Bounds on ground-state correlations in the spinless t–V model on a two-dimensional net with four-rings, 10-rings and five sites per cell at n = 1/2

Spinless fermions move on an infinite two-dimensional lattice with sites A, B, C, D and E in each cell. Each cell's bonds, with the far end's cell offset in brackets, are of three types:
  α: A–B, A–D, B–E, D–E
  β: B–C, C–D(0,1)
  γ: C–C(1,0)
Coordination numbers are 2 for A and E, 3 for B and D, and 4 for C.

  H = Σ_bonds [−t T_ij + V q_i q_j],

with T_ij = c†_i c_j + h.c. and q_i = n_i − ½. Here t = 1 and V = −1. There are n = 1/2 fermions per site, or 5/2 per cell, and e is the ground-state energy per site. What can be proved about ⟨q(B00) q(C00)⟩ and ⟨T(A00,B00)⟩ and about other local means, in any ground state averaged over the translations and point symmetries of H? Sites are named by position, so B10 is site B of cell (1,0).

Bounds and proved ranges are rounded outwards (lower ends down, upper ends up), and a tiny safety margin can shift even round values. Percentages and ratios come from the printed numbers.

Averaging also over the particle–hole symmetry changes none of the means bounded here. The state's expectation values (moments) have the given density, and obey four more kinds of constraint. Minimizing and maximizing a mean over all symmetric moments that do so is a semidefinite program, whose dual certifies the range.

Positivity: ⟨O†O⟩ ≥ 0 for every O on one bond, and for all linear combinations of the following. Operators are taken from windows: those of radius 0 to 4, counted in bonds, around the sites C00 C10 hold 2, 8, 22, 40 and 62 sites. The largest supplies c_i. That of radius 3 supplies n_i; c†_i c_j; c_i c_j; q_i c_j. Here a pair i, j is a bond. Adjoints are included. These involve 648 moments and give e ≥ −0.6483.

Energy: a ground state lies below every trial state. Uncorrelated sites, filled at random, have energy 0. A Hartree–Fock state in a doubled cell (densities that differ by up to 0.49 on equivalent sites) gives e ≤ −0.6059. Separate strips holding 13/14 of the bonds, in matrix-product states of bond dimension 50, give e ≤ −0.5911. So the moments' energy is held below −0.6059.

Stationarity: ⟨[H, O]⟩ = 0 for every number-conserving O. A search among O of low degree gave 13 independent equations with no new moments, raising the bound to −0.6479.

Stability: the state is a ground state of H − μN for some chemical potential μ, so ⟨O†[H − μN, O]⟩ ≥ 0. This is imposed for linear combinations of one-site operators from the window of radius 3. Particle–hole symmetry allows μ = 0, so they may add or remove particles. For Hermitian O it is the sum rule ⟨[O, [H, O]]⟩ ≥ 0:
  O = q(B00) gives 2⟨T(A00,B00)⟩ + ⟨T(B00,C00)⟩ ≥ 0.

The table has the proved ranges as constraints are added, and then as some are weakened again.
constraints | ⟨q(B00) q(C00)⟩ | ⟨T(A00,B00)⟩ | seconds
single bonds and energy | −0.250 to 0.250 | −0.037 to 1.000 | <0.1
positivity and energy | −0.118 to 0.108 | 0.351 to 0.501 | 3
+ stationarity | −0.107 to 0.101 | 0.357 to 0.493 | 3
+ stability | −0.105 to 0.101 | 0.366 to 0.493 | 4
no energy ceiling | −0.119 to 0.156 | 0.284 to 0.493 | 4
no energy ceiling and no stability | −0.250 to 0.250 | −0.495 to 0.495 | 2
For ⟨q(B00) q(C00)⟩, stationarity narrows the range by 8.0%. With no ceiling it is 1.3 times as wide, and there stability cuts 45% of the range. For ⟨T(A00,B00)⟩, stationarity narrows the range by 9.3%, and stability then narrows it by 6.6%. With no ceiling it is 1.6 times as wide, and there stability cuts 79% of the range.

With all constraints, the proved ranges are these, beside uncertified values.
mean | bonds apart | proved range | best trial state
⟨T(A00,B00)⟩ | 1 | 0.366 to 0.493 | 0.475
⟨T(B00,C00)⟩ | 1 | 0.224 to 0.588 | 0.450
⟨T(C00,C10)⟩ | 1 | 0.103 to 0.553 | 0.438
⟨q(B00) q(C00)⟩ | 1 | −0.105 to 0.101 | −0.047
⟨q(C00) q(C10)⟩ | 1 | −0.119 to 0.137 | −0.048
⟨q(A00) q(B00)⟩ | 1 | −0.059 to 0.063 | −0.016
⟨q(B00) q(D01)⟩ | 2 | −0.132 to 0.135 | 0.024
⟨q(A00) q(E00)⟩ | 2 | −0.138 to 0.144 | −0.005
⟨q(C00) q(C20)⟩ | 2 | −0.132 to 0.154 | 0.001
⟨q(B00) q(C10)⟩ | 2 | −0.092 to 0.115 | −0.005
⟨q(B00) q(D00)⟩ | 2 | −0.093 to 0.063 | 0.008
⟨q(A00) q(C00)⟩ | 2 | −0.102 to 0.112 | 0.005

The energy itself is known to 6.9% of the 0.6059 gained over the uncorrelated sites: −0.6479 ≤ e ≤ −0.6059.